Weighted clusters for the spin-1 bilinear-biquadratic model on the dice lattice, J = −1, b = 1.5

Spins 1 sit on the infinite dice lattice (the dual of the tiling 3.6.3.6). Its 2D cell has three sites (A, B1, B2), and B1(1,0) is B1 shifted by (1,0) cells. Each cell's six bonds are equivalent, with J = −1: A–B1, A–B1(1,0), A–B1(0,1), A–B2, A–B2(−1,0), A–B2(0,−1).
H = Σ J [Sᵢ·Sⱼ + b (Sᵢ·Sⱼ)²] counts each bond once, with b = 1.5 and ħ = 1. Bound the ground-state energy per site, e.

Bounds are rounded outwards (lower ones down, upper ones up), and a tiny safety margin can shift even round values. Gaps and percentages come from the printed numbers.

Let c be the mean of ⟨S·S⟩ over the bonds and q that of ⟨(S·S)²⟩ over the bonds. Then e = −2c − 3q. One bond has S·S = −2, −1, 1 at total spin 0, 1, 2, with levels −4, −0.5, −2.5. Term by term, e ≥ −2 × 4 = −8.0000.

Any state bounds e from above. These repeat a unit along the given cell vectors, perhaps with commuting or disjoint gates on top, so that interval arithmetic can evaluate them on the infinite lattice.
optimized unit | repeated by | e ≤
three unentangled spins | (1,0) (0,1) | −6 + 10⁻⁶
two 10-site and one 1-site cluster | (3,−4) (1,1) | −6.0698
two 10-site and one 1-site cluster joined by seven 3-site gates | (3,−4) (1,1) | −6.0999

For Anderson's cluster bound, spread one cell's total couplings, −6 for c and −9 for q, over the matching terms in a cluster, to make an operator W. Averaged over its symmetry copies, ⟨W⟩ = 3e in the ground state, so e ≥ λ/3 for its lowest eigenvalue λ. The weights can be tuned, and other terms added with weights that cancel over equivalent places, since neither changes that average. These are six of 37 clusters tried with tuned weights, each the best trade-off of bound and simplicity in its size range, except IV, picked as a weaker contrast:
I, B1 with its three neighbours: B1, A, A(−1,0), A(0,−1)
II, A with four of its six neighbours: A, B2(−1,0), B2(0,−1), B1(1,0), B1(0,1)
III, A with its six neighbours: A, B1, B2, B1(1,0), B1(0,1), B2(−1,0), B2(0,−1)
IV, B1 with its three neighbours and three further sites: B1, A, A(−1,0), A(0,−1), B2, B2(−2,0), B2(0,−2)
V, A with five of its six neighbours and two further sites: A, B1, B2(−1,0), B2(0,−1), B1(1,0), B1(0,1), A(−1,0), A(0,−1)
VI, A with its six neighbours and two further sites: A, B1, B2(−1,0), B2(0,−1), B2, B1(1,0), B1(0,1), A(1,−1), A(−1,1)

The table has certified lower bounds on e, with the number of free weights in brackets. The gap is from a row's best bound to the best trial state's energy, relative to 2.0999, that state's depth below the infinite-temperature energy −4.
cluster | sites | bonds | equal weights | tuned weights | added pair terms | added four-site terms | gap | seconds
I | 4 | 3 | −6.6667 | none free | none free | none free | 27% | <0.1
II | 5 | 4 | −6.4365 | none free | none free | none free | 16% | 0.1
III | 7 | 6 | −6.3028 | none free | none free | none free | 9.7% | <0.1
IV | 7 | 6 | −6.6307 | −6.4470 (2) | none free | none free | 17% | 0.3
V | 8 | 9 | −6.4066 | −6.3179 (8) | −6.3175 (18) | −6.3175 (48) | 10% | 4
VI | 9 | 10 | −6.3661 | −6.2684 (4) | −6.2664 (10) | not run | 7.9% | 2
On VI, tuned weights close 37% of the gap from −6.3661 and added pair terms 0.75%. The 7 sites of III beat the 8 of V by 0.0147.

Number the sites of III from 1 to 7. Equal weights put −1 for c on 1–2, 1–3, 1–4, 1–5, 1–6, 1–7; −1.5 for q on 1–2, 1–3, 1–4, 1–5, 1–6, 1–7. For total Sᶻ = 0, 1, 2, 3, 4, W's lowest levels are −18.9083, −18.9083, −18.4244, −18.4244, −17.4051, and no other sector goes below the least of them. Interval Cholesky factorization proves W ≥ −18.9084, so e ≥ −6.3028.

The best lower bound is the table's entry for VI with added pair terms, whose certificate isn't printed. So −6.2664 ≤ e ≤ −6.0999, which is 0.0999 to 0.2664 below the unentangled state's −6. Diagonalizing 12 sites with periods (2,−2) (1,1) gives an uncertified −6.2283.
uncertified mean | optimum of cluster VI | best trial state | difference × coefficient in e
c | −0.3059 | −0.1865 | −0.2388
q | 2.2927 | 2.1577 | 0.4050
The last column adds up to 0.1662, which differs from cluster VI's gap of 0.1665 owing to rounding.

Reusing cluster III, without added terms, at other values of b gives these bounds, beside its uncertified means:
b | e ≥ | c | q
0 | −2.0001 | 1.00 | 1.00
0.5 | −3.0001 | 1.00 | 1.00
1 | −4.0001 | 0.26 | 1.74
2 | −8.6219 | −0.33 | 2.32
2.5 | −10.9470 | −0.34 | 2.33
3.5 | −15.6046 | −0.35 | 2.33
Used as a trial state at another b, the original ground state has energy e + (−2q)(b − 1.5), which can't be below that row's bound. Since e ≤ −6.0999, b = 3.5 gives q ≤ (−15.6046 + 6.0999)/(−4) ≤ 2.377 and b = 1 gives q ≥ (−4.0001 + 6.0999)/1 ≥ 2.099.